A characteristic polynomial for the three-state quantum Potts model on a triangle

The bonds ⟨ij⟩ are 1–2, 1–3, 2–3. Each site has one of three colours. A bond with equal colours has energy J, and each change of one site's colour has amplitude −h. Enclose the lowest eigenvalue E₀ for
  (a) J = 3; h = 2
  (b) J = −3; h = 2
  (c) J = −2; h = 1
  (d) J = −1; h = 1

Bounds are rounded outwards (lower ones down, upper ones up). Percentages come from the rounded numbers as printed.

(a) No off-diagonal element is positive, so by Perron–Frobenius some ground state is nonnegative and has every symmetry. Up to the site permutations (1 2 3) and (1 2), and renaming the colours, the amplitudes (with their weights) are ψ₁ on AAA (3), ψ₂ on AAB (18), ψ₃ on ABC (6). The weight w counts the configurations that share an amplitude. H is symmetric for the squared norm Σ wψ², and ⟨H⟩ = Σ wψ(Hψ)/Σ wψ². On the amplitudes, H acts as
  (Hψ)₁ = 9ψ₁ − 12ψ₂
  (Hψ)₂ = −2ψ₁ − 3ψ₂ − 4ψ₃
  (Hψ)₃ = −12ψ₂
The sums of the principal minors, size by size, are 9 − 3 = 6; −51 − 48 = −99; −432. So q(x) = det(x − H) = x³ − 6x² − 99x + 432.

Expand about a whole number just below the spectrum: q(−10 + u) = u³ − 36u² + 321u − 178. The roots u are real because H is Hermitian, and positive because the signs alternate. With cₖ the coefficient of uᵏ, Σ 1/u = −c₁/c₀ and Σ 1/u² = (c₁² − 2c₀c₂)/c₀², and each sum exceeds the term of the lowest root. Σ 1/u = 321/178 gives E₀ ≥ −9.4455 (Newton's step), and Σ 1/u² = (321² − 2·178·36)/178² gives E₀ ≥ −10 + 178/√90225 ≥ −9.4075. The quotient of the sums is a weighted mean of the roots, so E₀ ≤ −10 + 321·178/90225 ≤ −9.3667. The trial state ψ = (2, 3, 4) has Hψ = (−18, −29, −36) and ⟨H⟩ = (−108 − 1566 − 864)/(12 + 162 + 96) = −47/5 = −9.4.

Hence −9.4075 ≤ E₀ ≤ −9.4, a gap of 0.080% of the trial energy's depth below the best unsymmetrized configuration (at 0). Numerically (uncertified) E₀ ≈ −9.40665, so the upper bound has 89% of the slack.

(b) Now
  (Hψ)₁ = −9ψ₁ − 12ψ₂
  (Hψ)₂ = −2ψ₁ − 9ψ₂ − 4ψ₃
  (Hψ)₃ = −12ψ₂
The minors add to −9 − 9 = −18; 57 − 48 = 9; 432. So q(x) = x³ + 18x² + 9x − 432.

Now q(−16 + u) = u³ − 30u² + 201u − 64. Σ 1/u = 201/64 gives E₀ ≥ −15.6816, and Σ 1/u² = (201² − 2·64·30)/64² gives E₀ ≥ −16 + 64/√36561 ≥ −15.6653. Their quotient gives E₀ ≤ −16 + 201·64/36561 ≤ −15.6481. The trial state ψ = (7, 4, 3) has Hψ = (−111, −62, −48) and ⟨H⟩ = (−2331 − 4464 − 864)/(147 + 288 + 54) = −2553/163 ≤ −15.6625.

Hence −15.6653 ≤ E₀ ≤ −15.6625, a gap of 0.042% of the trial energy's depth below the best unsymmetrized configuration (at −9). Numerically E₀ ≈ −15.66503, so the upper bound has 90% of the slack.

(c) Now
  (Hψ)₁ = −6ψ₁ − 6ψ₂
  (Hψ)₂ = −ψ₁ − 5ψ₂ − 2ψ₃
  (Hψ)₃ = −6ψ₂
The minors add to −6 − 5 = −11; 24 − 12 = 12; 72. So q(x) = x³ + 11x² + 12x − 72.

Now q(−9 + u) = u³ − 16u² + 57u − 18. Σ 1/u = 19/6 gives E₀ ≥ −8.6843, and Σ 1/u² = (57² − 2·18·16)/18² gives E₀ ≥ −9 + 18/√2673 ≥ −8.6519. Their quotient gives E₀ ≤ −9 + 57·18/2673 ≤ −8.6161. The trial state ψ = (7, 3, 2) has Hψ = (−60, −26, −18) and ⟨H⟩ = (−1260 − 1404 − 216)/(147 + 162 + 24) = −320/37 ≤ −8.6486.

Hence −8.6519 ≤ E₀ ≤ −8.6486, a gap of 0.12% of the trial energy's depth below the best unsymmetrized configuration (at −6). Numerically E₀ ≈ −8.65071, so the upper bound has 64% of the slack.

(d) Now
  (Hψ)₁ = −3ψ₁ − 6ψ₂
  (Hψ)₂ = −ψ₁ − 4ψ₂ − 2ψ₃
  (Hψ)₃ = −6ψ₂
The minors add to −3 − 4 = −7; 6 − 12 = −6; 36. So q(x) = x³ + 7x² − 6x − 36.

Now q(−8 + u) = u³ − 17u² + 74u − 52. Σ 1/u = 37/26 gives E₀ ≥ −7.2973, and Σ 1/u² = (74² − 2·52·17)/52² gives E₀ ≥ −8 + 52/√3708 ≥ −7.1461. Their quotient gives E₀ ≤ −8 + 74·52/3708 ≤ −6.9622. The trial state ψ = (7, 5, 4) has Hψ = (−51, −35, −30) and ⟨H⟩ = (−1071 − 3150 − 720)/(147 + 450 + 96) = −549/77 ≤ −7.1298.

Hence −7.1461 ≤ E₀ ≤ −7.1298, a gap of 0.39% of the trial energy's depth below the best unsymmetrized configuration (at −3). Numerically E₀ ≈ −7.1337, so the lower bound has 76% of the slack.